Four spin-½ fermions on a ring with a lattice of two wells

Four spin-½ fermions (ħ = m = 1) move in the continuum on a ring of circumference 8, with −4 ≤ x ≤ 4, in the potential v(x) = −2 cos(πx/2). They have the softened dipolar repulsion w(r) = 2/(r² + 0.5625)^(3/2) along the chord r = (8/π)|sin(πΔx/8)|. E is the lowest singlet without flux. What does a flux Φ of half a quantum do?

Bounds, including those on w and one-particle levels, are rounded outwards (lower ones down, upper ones up). Gaps come from the printed numbers.

The lowest one-particle levels are:
Φ | orbital | free wavenumber | energy to first order in v | certified at least
0 | 1 | 0 | 0 + 0 | −0.980
0 | 2, 3 | ±(1/4)π | 0.308 + 0 ± 1.000 | −0.968, 0.770
0 | 4, 5 | ±(1/2)π | 1.234 + 0 ± 0 | 0.974, 1.926
0 | 6, 7 | ±(3/4)π | 2.776 + 0 ± 0 | 2.849, 3.109
½ | 1, 2 | ±(1/8)π | 0.077 + 0 ± 0 | −0.974, −0.974
½ | 3, 4 | ±(3/8)π | 0.694 + 0 ± 0 | 0.858, 0.858
Dropping w gives E ≥ −2 × 0.980 − 2 × 0.968 = −3.896, and w ≥ w(8/π) ≥ 0.106 for each of six pairs raises that to −3.260.

A preliminary trial state gives E ≤ 1.22. Bazley's inequality w ≥ P[P(w + c)⁻¹P]⁻¹P − c holds for any projection P and shift c > 0. If P keeps the orbital products with energy under the cutoff 1.22 + 6c, all others stay at or above 1.22, and a finite matrix gives the bound. Projected singly, the pairs in the orbitals (1,1,2,2), even or odd under exchange, would trade means for harmonic means:
pair | number | ⟨w⟩ | 1/⟨1/(w + 0.3)⟩ − 0.3
(1,1) even | 1 | 1.424 | 0.403
(1,2) odd | 3 | 1.436 − 1.313 ≈ 0.123 | 0.121
(1,2) even | 1 | 1.436 + 1.313 ≈ 2.749 | 1.858
(2,2) even | 1 | 1.449 | 0.406
First order is about −3.896 + 1.424 + 3 × 0.123 + 2.749 + 1.449 ≈ 2.095. The cutoff 3.02 keeps 68 singlets and gives 0.938. The best trial state's main configurations in the first eight orbitals have these uncertified weights.
orbitals | energy | in that matrix's lowest state | in the best trial state
(1,1,2,2) | −2 × 0.980 − 2 × 0.968 = −3.896 | 0.7821 | 0.7259
(1,2,2,5) | −0.980 − 2 × 0.968 + 1.926 = −0.990 | 0.0708 | 0.0863
(1,2,3,4) | −0.980 − 0.968 + 0.770 + 0.974 = −0.204 | 0.0480 | 0.0516
(1,1,2,6) | −2 × 0.980 − 0.968 + 2.849 = −0.079 | 0.0443 | 0.0512
(2,2,3,3) | −2 × 0.968 + 2 × 0.770 = −0.396 | 0.0142 | 0.0159
(1,1,4,4) | −2 × 0.980 + 2 × 0.974 = −0.012 | 0.0116 | 0.0132
(2,2,4,4) | −2 × 0.968 + 2 × 0.974 = 0.012 | 0.0099 | 0.0118
all others | – | 0.0191 | 0.0441

Rayleigh–Ritz gives upper bounds, and gaps are relative to w's effect, 5.01.
c | cutoff | states | lower | upper | gap | time
0.3 | 3.02 | 68 | 0.93 | 1.22 | 5.8% | 80 ms
1 | 7.22 | 256 | 1.083 | 1.127 | 0.88% | 0.15 s
2 | 13.22 | 788 | 1.1098 | 1.1179 | 0.16% | 0.64 s
At the fixed cutoff 7.22, c = 0.05 gives 1.038, c = 0.5 gives 1.069, c = 1 gives 1.083 and c = 1.1 gives only the omitted states' 7.22 − 6 × 1.1 = 0.62. Altogether 1.1098 ≤ E ≤ 1.1179.

The same method encloses the other states.
state | bound without w | main orbitals and weight | lower | upper | minus E
lowest triplet at Φ = 0 | −2.158 | (1,1,2,3), 56% | 1.709 | 1.721 | [0.5911, 0.6112]
lowest quintet at Φ = 0 | −0.204 | (1,2,3,4), 95% | 2.41201 | 2.41267 | [1.29411, 1.30287]
lowest singlet at Φ = ½ | −3.896 | degenerate | 1.1032 | 1.1115 | [−0.0147, 0.0017]
lowest triplet at Φ = ½ | −2.064 | degenerate | 1.732 | 1.743 | [0.6141, 0.6332]
lowest quintet at Φ = ½ | −0.232 | degenerate | 2.36252 | 2.36314 | [1.24462, 1.25334]
These enclosures do not resolve the ground state's shift. The ground state is a singlet at both fluxes.

Other repulsions give:
w | ground state at Φ = 0 | at Φ = ½ | shift
0.2/(r² + 0.5625)^(3/2) | singlet [−3.3042, −3.3026] | singlet [−3.3046, −3.3030] | [−0.0020, 0.0012]
0.5/(r² + 0.5625)^(3/2) | singlet [−2.4556, −2.4490] | singlet [−2.4565, −2.4496] | [−0.0075, 0.0060]
1/(r² + 0.5625)^(3/2) | singlet [−1.136, −1.125] | singlet [−1.139, −1.126] | [−0.014, 0.010]
3/(r² + 0.5625)^(3/2) | singlet [2.8615, 2.8643] | singlet [2.8460, 2.8485] | [−0.0183, −0.0130]